Moment bounds for a ligand-bridged pair of spin-3/2 ions

The cluster has seven orbitals and eight electrons, with model parameters in eV:
- ions A and B: orbitals d₁, d₂ and d₃ at ε = −4.6; U = 4, J = 0.6
- ligand L: orbital p at ε = 0; no interaction
Each atom has Σ εᵢnᵢ + U Σ nᵢ↑nᵢ↓, plus Kanamori's (U − 5J/2)nᵢnⱼ − 2J Sᵢ·Sⱼ + J(c†ᵢ↑c†ᵢ↓cⱼ↓cⱼ↑ + h.c.) for each pair of its orbitals. The hopping −t Σσ (c†ᵢσ cⱼσ + h.c.) has t = 1 for A(d₁)–L(p) and B(d₁)–L(p).

E(S) is this finite model's lowest energy with total spin S, measured from −14.4 eV, the rounded minimum without hopping. Do high-degree operators on single atoms or bilinears between atoms give the better lower bound?

Bounds are rounded outwards (lower ones down, upper ones up). Gaps and percentages come from the printed numbers, and those marked ≤ are rounded up.

Writing n(s) for n electrons with spin s, the interacting atoms have these lowest energies at and near their fillings:
- A and B: 2(0) at −5.8; 2(1) at −7; 3(1/2) at −5.4; 3(3/2) at −7.2; 4(0) at −1; 4(1) at −2.2

Without hopping, a lowest state has 3(3/2) on A, 2(0) on L and 3(3/2) on B, at −7.2 − 7.2. With it, numerical eigenvectors give E(0) ≤ −0.40852, E(1) ≤ −0.40270, E(2) ≤ −0.39081 and E(3) ≤ −0.3722. For certified lower bounds we minimize ⟨H⟩ over symmetric moments that make ⟨X†Y⟩ positive semidefinite for X and Y in one list for the whole cluster, in a state annihilated by Σnᵢ − 8, by the total Sᶻ − S and S⁺, and by operators that lead to an impossible sector. The list always has 1, c, c† and the bilinears within each atom.

One route adds the bilinears between atoms, which gives the D, Q and G conditions. The other makes each interacting atom's density matrix positive, and adds the spin-½ parts of its cubic operators c†cc and quintic ones c†c†ccc, with adjoints, in which just one orbital, a hopping one, appears an odd number of times. For example, with A's orbitals numbered in order, the commutator of c₁↑ with that atom's energy is −4.6c₁↑ + 4n₁↓c₁↑ + 2.2n₂↑c₁↑ + 2.8n₂↓c₁↑ − 0.6S⁻₂c₁↓ + 0.6c†₁↓c₂↓c₂↑ + 2.2n₃↑c₁↑ + 2.8n₃↓c₁↑ − 0.6S⁻₃c₁↓ + 0.6c†₁↓c₃↓c₃↑. Spin dressing adds Sᶻc↑ + S⁻c↓, with an ion's spin and another atom's hopping electron.

constraints | moments for each S | seconds | E(0) ≥ | E(1) ≥ | E(2) ≥ | gap/|E(0)|
atomic density matrices | 48, 90, 90 | 0.8 | −0.745 | −0.683 | −0.530 | 82%
those + cubic | 66, 126, 126 | 1 | −0.4115 | −0.4093 | −0.4002 | 0.73%
those + cubic + quintic | 181, 356, 356 | 3.7 | −0.4098 | −0.4080 | −0.3977 | 0.31%
DQG | 47, 96, 96 | 0.7 | −0.4155 | −0.4061 | −0.39082 | 1.7%
DQG + atomic density matrices | 66, 134, 134 | 1.3 | −0.4155 | −0.4061 | −0.39082 | 1.7%
both routes | 191, 384, 384 | 3.9 | −0.40923 | −0.4053 | −0.39082 | 0.17%
both + spin dressing | 241, 498, 498 | 6.3 | −0.40868 | −0.40301 | −0.39082 | 0.039%

For the singlet, which hopping takes down to −0.409 eV, DQG leaves 5.5 times the gap that the atomic route does. The trial states put the triplet 5.82 meV above the singlet, and the table proves at least 5.51 meV. These are some uncertified optimal moments for S = 0, each rounded on its own, where a hop is Σσ (c†c + h.c.).

mean of | first row | with cubic | DQG | last row | trial state, symmetrized
electrons in A(d₁) | 1.021 | 1.014 | 1.042 | 1.040 | 1.040
electrons in A(d₂) | 1.022 | 1.014 | 1.000 | 1.000 | 1.000
electrons in L(p) | 1.870 | 1.918 | 1.916 | 1.919 | 1.919
spin squared on A | 3.637 | 3.664 | 3.665 | 3.672 | 3.673
hop A(d₁)–L(p) | 0.696 | 0.420 | 0.428 | 0.416 | 0.416
spin product of A and B | −3.607 | −3.646 | −3.636 | −3.644 | −3.644

Scaling every hopping changes the comparison as follows.

S | factor | E(S) ≤ | with cubic | gap | DQG | gap
0 | 0.25 | −0.025038 | −0.025063 | 0.10% | −0.025072 | 0.14%
0 | 0.5 | −0.10059 | −0.10090 | 0.31% | −0.10111 | 0.52%
0 | 2 | −1.6807 | −1.7144 | 2.0% | −1.7310 | 3.0%
0 | 4 | −6.1329 | −6.335 | 3.3% | −6.1916 | 0.96%
1 | 0.25 | −0.025011 | −0.025056 | 0.18% | −0.025027 | ≤0.07%
1 | 0.5 | −0.10017 | −0.10077 | 0.60% | −0.10042 | 0.25%
1 | 2 | −1.6373 | −1.6938 | 3.5% | −1.6686 | 1.9%
1 | 4 | −6.0865 | −6.302 | 3.5% | −6.1393 | 0.87%
2 | 0.25 | −0.024957 | −0.025010 | 0.21% | −0.024958 | ≤0.01%
2 | 0.5 | −0.099337 | −0.10010 | 0.77% | −0.099338 | ≤0.01%
2 | 2 | −1.53375 | −1.6115 | 5.1% | −1.53376 | ≤0.01%
2 | 4 | −5.98407 | −6.0790 | 1.6% | −5.98408 | ≤0.01%